Weighted clusters for the transverse-field Ising model on a modulated checkerboard lattice, J = (−1, −0.6, 0.2, 1), h = 0.8

Spins 1/2 with Pauli matrices X, Y, Z sit on an infinite checkerboard lattice with a periodic pattern of couplings. Its 2D cell has two sites (A1, A2), and A1(0,1) is A1 shifted by (0,1) cells. Each cell's six bonds form four symmetry classes:
class 1, J₁ = −1: A1–A2 (making dimers)
class 2, J₂ = −0.6: A1–A1(0,1), A2–A2(1,0) (making chains)
class 3, J₃ = 0.2: A1–A2(−1,0), A1–A2(0,−1) (making chains)
class 4, J₄ = 1: A1–A2(−1,−1) (making dimers)
H = Σ J ZᵢZⱼ − h Σ Xᵢ counts each bond once, with h = 0.8. Bound the ground-state energy per site, e.

Bounds are rounded outwards (lower ones down, upper ones up). Unless stated otherwise, gaps and percentages come from the printed numbers.

Let z₁, z₂, z₃, z₄ be the means of ⟨ZZ⟩ over each class and x that of ⟨X⟩ over the sites. Then e = −0.5 z₁ − 0.6 z₂ + 0.2 z₃ + 0.5 z₄ − 0.8 x. A site's X term anticommutes with its half of its bonds, of norm 1.8. Their squares add, so e ≥ −√(0.8² + 1.8²) ≥ −1.9698.

Any state bounds e from above. These repeat a unit along the given cell vectors, perhaps with commuting or disjoint gates on top, so that interval arithmetic can evaluate them on the infinite lattice.
optimized unit | repeated by | e ≤
four unentangled spins | (1,0) (0,2) | −1.2050
four spins with 12 commuting gates exp(−iθSᶻSᶻ), one a bond, in local axes | (1,0) (0,2) | −1.2181
one 12-site cluster | (2,0) (0,3) | −1.2153
one 12-site cluster joined by three 4-site gates | (2,0) (0,3) | −1.2218

For Anderson's cluster bound, spread one cell's total couplings, −1 for z₁, −1.2 for z₂, 0.4 for z₃, 1 for z₄ and −1.6 for x, over the matching terms in a cluster, to make an operator W. Averaged over its symmetry copies, ⟨W⟩ = 2e in the ground state, so e ≥ λ/2 for its lowest eigenvalue λ. The weights can be tuned, and other terms added with weights that cancel over equivalent places, since neither changes that average. These are four of 34 clusters tried with tuned weights, each the best trade-off of bound and simplicity in its size range, except III, picked as a weaker contrast:
I, a tetrahedron with two of its twelve neighbours: A1, A2, A1(0,1), A2(−1,0), A1(1,1), A2(−1,−1)
II, A1 with its six neighbours and one further site: A1, A2(−1,−1), A2(0,−1), A1(0,−1), A2(−1,0), A2, A1(0,1), A1(1,1)
III, a tetrahedron with four of its twelve neighbours: A1, A2, A1(0,1), A2(−1,0), A1(−1,1), A2(−1,1), A1(−1,0), A2(0,1)
IV, A1 with its six neighbours and four further sites: A1, A2(−1,−1), A2(0,−1), A1(0,−1), A2(−1,0), A2, A1(0,1), A1(1,0), A1(1,1), A2(1,0), A1(1,−1)

The table has certified lower bounds on e, with the number of free weights in brackets. The gap is from a row's best bound to the best trial state's energy, relative to that energy's magnitude, 1.2218.
cluster | sites | bonds by class | equal weights | tuned weights | added pair terms | added three-site terms | gap | seconds
I | 6 | 1+2+2+3 | −1.3810 | −1.2982 (3) | −1.2808 (5) | none free | 4.8% | 0.2
II | 8 | 2+4+4+3 | −1.3286 | −1.2732 (16) | −1.2588 (49) | −1.2559 (154) | 2.8% | 8
III | 8 | 4+4+4+1 | −1.4976 | −1.2816 (7) | −1.2662 (21) | −1.2648 (49) | 3.5% | 0.9
IV | 11 | 3+7+7+4 | −1.3630 | −1.2586 (27) | −1.2515 (124) | not run | 2.4% | 41
On IV, tuned weights close 74% of the gap from −1.3630 and added pair terms 5.0%.

Number the sites of III from 1 to 8. Each row's terms share its weight evenly.
for | terms | equal weight | mean in a ground state of that W | tuned weight
z₁ | 1–2 | −0.25 | −0.364 | −0.15
z₁ | 3–8, 4–7 | −0.5 | 0.527 | −0.846
z₁ | 5–6 | −0.25 | 0.540 | −0.004
z₂ | 1–3, 2–4 | −0.6 | 0.658 | −0.668
z₂ | 5–7, 6–8 | −0.6 | 0.455 | −0.532
z₃ | 1–4, 2–3 | 0.2 | −0.652 | −0.22
z₃ | 3–6, 4–5 | 0.2 | 0.109 | 0.62
z₄ | 3–4 | 1 | −0.966 | 1
x | 1, 2 | −0.4 | 0.733 | −0.061
x | 3, 4 | −0.4 | 0.205 | −1.359
x | 5, 6 | −0.4 | 0.731 | 0
x | 7, 8 | −0.4 | 0.693 | −0.18
Equal weights let z₁ be −0.364 on 1–2 but 0.540 on the equivalent 5–6. Tuning gives these two terms the weights −0.15 and −0.0040, and both means become 0.452 in a mixture of the tuned W's lowest states. With these rounded weights, interval Cholesky factorization proves W ≥ −2.5632, so e ≥ −1.2816.

That optimum still tells apart operators that the lattice makes equivalent. Added terms equalize the sets (a), (b) and (c) in turn, each the best of up to four tried, using four of the 14 further free weights.
set | added terms | mean just before its turn | weight
(a) | Y₁Y₂ | −0.574 | −0.037
(a) | Y₃Y₈, Y₄Y₇ | −0.211 | 0.033
(a) | Y₅Y₆ | −0.215 | 0.004
(b) | Z₂Z₈, Z₁Z₇ | −0.212 | −0.066
(b) | Z₄Z₆, Z₃Z₅ | 0.013 | 0.066
(c) | Y₁Y₄, Y₂Y₃ | 0.026 | −0.163
(c) | Y₃Y₆, Y₄Y₅ | 0.116 | 0.163
The twelve earlier weights are now −0.153, −0.836, −0.011, −0.691, −0.509, −0.308, 0.708, 1, −0.139, −1.254, −0.044, −0.163. With this rounding, W ≥ −2.5391, so e ≥ −1.2696, a gain of 0.012. With unrounded weights, the three steps bring 54%, 14% and 32% of the gain. The table's −1.2662 comes from a separate certificate, with all 21 free weights tuned to seven decimals.

The best lower bound is the table's entry for IV with added pair terms, whose certificate isn't printed. So −1.2515 ≤ e ≤ −1.2218, which is 0.0168 to 0.0465 below the unentangled state's −1.2050. Diagonalizing 16 sites with periods (2,2) (2,−2) gives an uncertified −1.2357.
uncertified mean | optimum of cluster IV | best trial state | difference × coefficient in e
z₁ | 0.5740 | 0.6833 | −0.0547
z₂ | 0.2402 | 0.2016 | 0.0232
z₃ | −0.0661 | −0.0050 | 0.0122
z₄ | −0.6608 | −0.6873 | −0.0133
x | 0.5958 | 0.5183 | 0.0620
The last column adds up to 0.0294, which differs from cluster IV's gap of 0.0297 owing to rounding.

Retuning cluster IV, without added terms, at other values of h gives these bounds, beside some of its uncertified means:
h | e ≥ | x
0.2 | −1.0156 | 0.16
0.4 | −1.0641 | 0.33
0.6 | −1.1477 | 0.50
1 | −1.3881 | 0.69
1.2 | −1.5323 | 0.75
1.6 | −1.8527 | 0.84
Used as a trial state at another h, the original ground state has energy e + (−x)(h − 0.8), which can't be below that row's bound. Since e ≤ −1.2218, h = 1.2 gives x ≤ (−1.5323 + 1.2218)/(−0.4) ≤ 0.777 and h = 0.4 gives x ≥ (−1.0641 + 1.2218)/0.4 ≥ 0.394.